Anticommuting sets for the XY model on a bow tie

Each site has a spin ½ with Pauli matrices X, Y, Z, and a string is a product of these. Enclose the lowest eigenvalue E₀ of
  (a) H = −3X₁X₂ − 3X₁X₃ − 3X₂X₃ − 3X₃X₄ − 3X₃X₅ − 3X₄X₅ − Y₁Y₂ − 3Y₁Y₃ − 3Y₂Y₃ − 3Y₃Y₄ − 3Y₃Y₅ − Y₄Y₅
  (b) H = −4X₁X₂ − 4X₁X₃ − 4X₂X₃ − 4X₃X₄ − 4X₃X₅ − 4X₄X₅ − Y₁Y₂ − 3Y₁Y₃ − 3Y₂Y₃ − 3Y₃Y₄ − 3Y₃Y₅ − Y₄Y₅

Bounds are rounded outwards (lower ones down, upper ones up). Percentages come from the rounded numbers as printed.

(a) Giving each term its own lowest eigenvalue, E₀ ≥ −32. These terms anticommute:
  X₁X₂ with Y₁Y₃, Y₂Y₃
  X₁X₃ with Y₁Y₂, Y₂Y₃, Y₃Y₄, Y₃Y₅
  X₂X₃ with Y₁Y₂, Y₁Y₃, Y₃Y₄, Y₃Y₅
  X₃X₄ with Y₁Y₃, Y₂Y₃, Y₃Y₅, Y₄Y₅
  X₃X₅ with Y₁Y₃, Y₂Y₃, Y₃Y₄, Y₄Y₅
  X₄X₅ with Y₃Y₄, Y₃Y₅
A sum Σ aP of mutually anticommuting strings squares to Σ a², so it is at least −√(Σ a²). Splitting the terms into such groups,
  −3X₁X₂ − 3Y₁Y₃ ≥ −√(9 + 9) = −3√2
  −Y₁Y₂ − 3X₁X₃ ≥ −√(1 + 9) = −√10
  −3X₂X₃ − 3Y₃Y₅ ≥ −√(9 + 9) = −3√2
  −3Y₂Y₃ − 3X₃X₄ ≥ −√(9 + 9) = −3√2
  −3Y₃Y₄ − 3X₄X₅ ≥ −√(9 + 9) = −3√2
  −3X₃X₅ − Y₄Y₅ ≥ −√(9 + 1) = −√10
and E₀ ≥ −12√2 − 2√10 ≥ −23.2952.

Putting a = ⟨P⟩ gives Σ⟨P⟩² ≤ 1 on any such set. These inequalities can be added with weights, even where the sets overlap. The weighted sets
  2 × {X₁X₃, Y₁Y₂}
  1 × {X₁X₂, Y₁Y₃}
  4 × {X₂X₃, Y₁Y₃}
  3 × {X₁X₂, Y₂Y₃}
  2 × {X₃X₄, Y₂Y₃}
  2 × {X₁X₃, Y₃Y₄}
  3 × {X₃X₅, Y₃Y₄}
  1 × {X₃X₄, Y₃Y₅}
  4 × {X₄X₅, Y₃Y₅}
  1 × {X₃X₄, Y₄Y₅}
  1 × {X₃X₅, Y₄Y₅}
add up to 4⟨X₁X₂⟩² + 4⟨X₁X₃⟩² + 4⟨X₂X₃⟩² + 4⟨X₃X₄⟩² + 4⟨X₃X₅⟩² + 4⟨X₄X₅⟩² + 2⟨Y₁Y₂⟩² + 5⟨Y₁Y₃⟩² + 5⟨Y₂Y₃⟩² + 5⟨Y₃Y₄⟩² + 5⟨Y₃Y₅⟩² + 2⟨Y₄Y₅⟩² ≤ 24. By Cauchy–Schwarz, with each squared coupling divided by its coefficient in that sum,
  ⟨H⟩² ≤ 24·(9/4 + 9/4 + 9/4 + 9/4 + 9/4 + 9/4 + 1/2 + 9/5 + 9/5 + 9/5 + 9/5 + 1/2) = 2604/5,
so E₀ ≥ −22.8211.

For an upper bound, start from the uniform mixture with X₁X₃ = X₂X₃ = X₃X₄ = X₄X₅ = 1. With c = cos θ and s = sin θ, U = exp(iθG/2) has U†PU = cP + i·sPG if P anticommutes with G. Apply U in turn for
  G = X₁Z₃Y₄, c₁ = 24/25, s₁ = −7/25
  G = Z₃X₄Y₅, c₂ = 24/25, s₂ = −7/25
  G = Y₁Z₃X₄, c₃ = 40/41, s₃ = −9/41
  G = X₁Y₂Z₃, c₄ = 40/41, s₄ = −9/41
Only products of the fixed strings have nonzero means in the starting state, so ⟨X₁X₂⟩ = c₃c₄ = 1600/1681, ⟨X₁X₃⟩ = c₁c₂c₄ = 4608/5125, ⟨X₂X₃⟩ = c₁c₂c₃ = 4608/5125, ⟨X₃X₄⟩ = c₂c₃c₄ = 1536/1681, ⟨X₃X₅⟩ = c₁c₃c₄ = 1536/1681, ⟨X₄X₅⟩ = c₁c₂ = 576/625, ⟨Y₁Y₂⟩ = c₁s₃s₄ = 1944/42025, ⟨Y₁Y₃⟩ = −c₂s₃ = 216/1025, ⟨Y₂Y₃⟩ = −c₁c₂s₄ = 5184/25625, ⟨Y₃Y₄⟩ = −s₁c₄ = 56/205, ⟨Y₃Y₅⟩ = −s₂c₃c₄ = 448/1681, ⟨Y₄Y₅⟩ = s₁s₂c₃ = 392/5125. This gives ⟨H⟩ = −3·(1600/1681) − 3·(4608/5125) − 3·(4608/5125) − 3·(1536/1681) − 3·(1536/1681) − 3·(576/625) − 1944/42025 − 3·(216/1025) − 3·(5184/25625) − 3·(56/205) − 3·(448/1681) − 392/5125 ≤ −19.4783.

Hence −22.8211 ≤ E₀ ≤ −19.4783, a gap of 17% of the trial energy's depth below the spectrum's mean (at 0). Numerically (uncertified) E₀ ≈ −20.2647, so the lower bound has 76% of the slack.

(b) Term by term, E₀ ≥ −38. Grouping the terms,
  −4X₁X₂ − 3Y₁Y₃ ≥ −√(16 + 9) = −5
  −Y₁Y₂ − 4X₁X₃ ≥ −√(1 + 16) = −√17
  −4X₂X₃ − 3Y₃Y₅ ≥ −√(16 + 9) = −5
  −3Y₂Y₃ − 4X₃X₄ ≥ −√(9 + 16) = −5
  −3Y₃Y₄ − 4X₄X₅ ≥ −√(9 + 16) = −5
  −4X₃X₅ − Y₄Y₅ ≥ −√(16 + 1) = −√17
and E₀ ≥ −20 − 2√17 ≥ −28.2463.

The weighted sets
  1 × {X₁X₃, Y₁Y₂}
  1 × {X₁X₂, Y₁Y₃}
  3 × {X₂X₃, Y₁Y₃}
  2 × {X₁X₂, Y₂Y₃}
  2 × {X₃X₄, Y₂Y₃}
  2 × {X₁X₃, Y₃Y₄}
  2 × {X₃X₅, Y₃Y₄}
  1 × {X₃X₄, Y₃Y₅}
  3 × {X₄X₅, Y₃Y₅}
  1 × {X₃X₅, Y₄Y₅}
add up to 3⟨X₁X₂⟩² + 3⟨X₁X₃⟩² + 3⟨X₂X₃⟩² + 3⟨X₃X₄⟩² + 3⟨X₃X₅⟩² + 3⟨X₄X₅⟩² + ⟨Y₁Y₂⟩² + 4⟨Y₁Y₃⟩² + 4⟨Y₂Y₃⟩² + 4⟨Y₃Y₄⟩² + 4⟨Y₃Y₅⟩² + ⟨Y₄Y₅⟩² ≤ 18. By Cauchy–Schwarz,
  ⟨H⟩² ≤ 18·(16/3 + 16/3 + 16/3 + 16/3 + 16/3 + 16/3 + 1 + 9/4 + 9/4 + 9/4 + 9/4 + 1) = 774,
so E₀ ≥ −3√86 ≥ −27.8209.

For an upper bound, start from the uniform mixture with X₁X₃ = X₂X₃ = X₃X₅ = X₄X₅ = 1. Apply U in turn for
  G = Y₁X₂Z₃, c₁ = 40/41, s₁ = −9/41
  G = X₁Y₂Z₃, c₂ = 40/41, s₂ = −9/41
  G = Y₃X₄Z₅, c₃ = 40/41, s₃ = −9/41
  G = Z₃Y₄X₅, c₄ = 40/41, s₄ = −9/41
Then ⟨X₁X₂⟩ = c₁c₂ = 1600/1681, ⟨X₁X₃⟩ = c₂c₃c₄ = 64000/68921, ⟨X₂X₃⟩ = c₁c₃c₄ = 64000/68921, ⟨X₃X₄⟩ = c₁c₂c₃ = 64000/68921, ⟨X₃X₅⟩ = c₁c₂c₄ = 64000/68921, ⟨X₄X₅⟩ = c₃c₄ = 1600/1681, ⟨Y₁Y₂⟩ = s₁s₂ = 81/1681, ⟨Y₁Y₃⟩ = −s₁c₄ = 360/1681, ⟨Y₂Y₃⟩ = −s₂c₄ = 360/1681, ⟨Y₃Y₄⟩ = −c₁c₂s₄ = 14400/68921, ⟨Y₃Y₅⟩ = −s₃ = 9/41, ⟨Y₄Y₅⟩ = c₁c₂s₃s₄ = 129600/2825761. This gives ⟨H⟩ = −4·(1600/1681) − 4·(64000/68921) − 4·(64000/68921) − 4·(64000/68921) − 4·(64000/68921) − 4·(1600/1681) − 81/1681 − 3·(360/1681) − 3·(360/1681) − 3·(14400/68921) − 3·(9/41) − 129600/2825761 ≤ −25.1364.

Hence −27.8209 ≤ E₀ ≤ −25.1364, a gap of 11% of the trial energy's depth below the spectrum's mean (at 0). Numerically E₀ ≈ −25.5247, so the lower bound has 86% of the slack.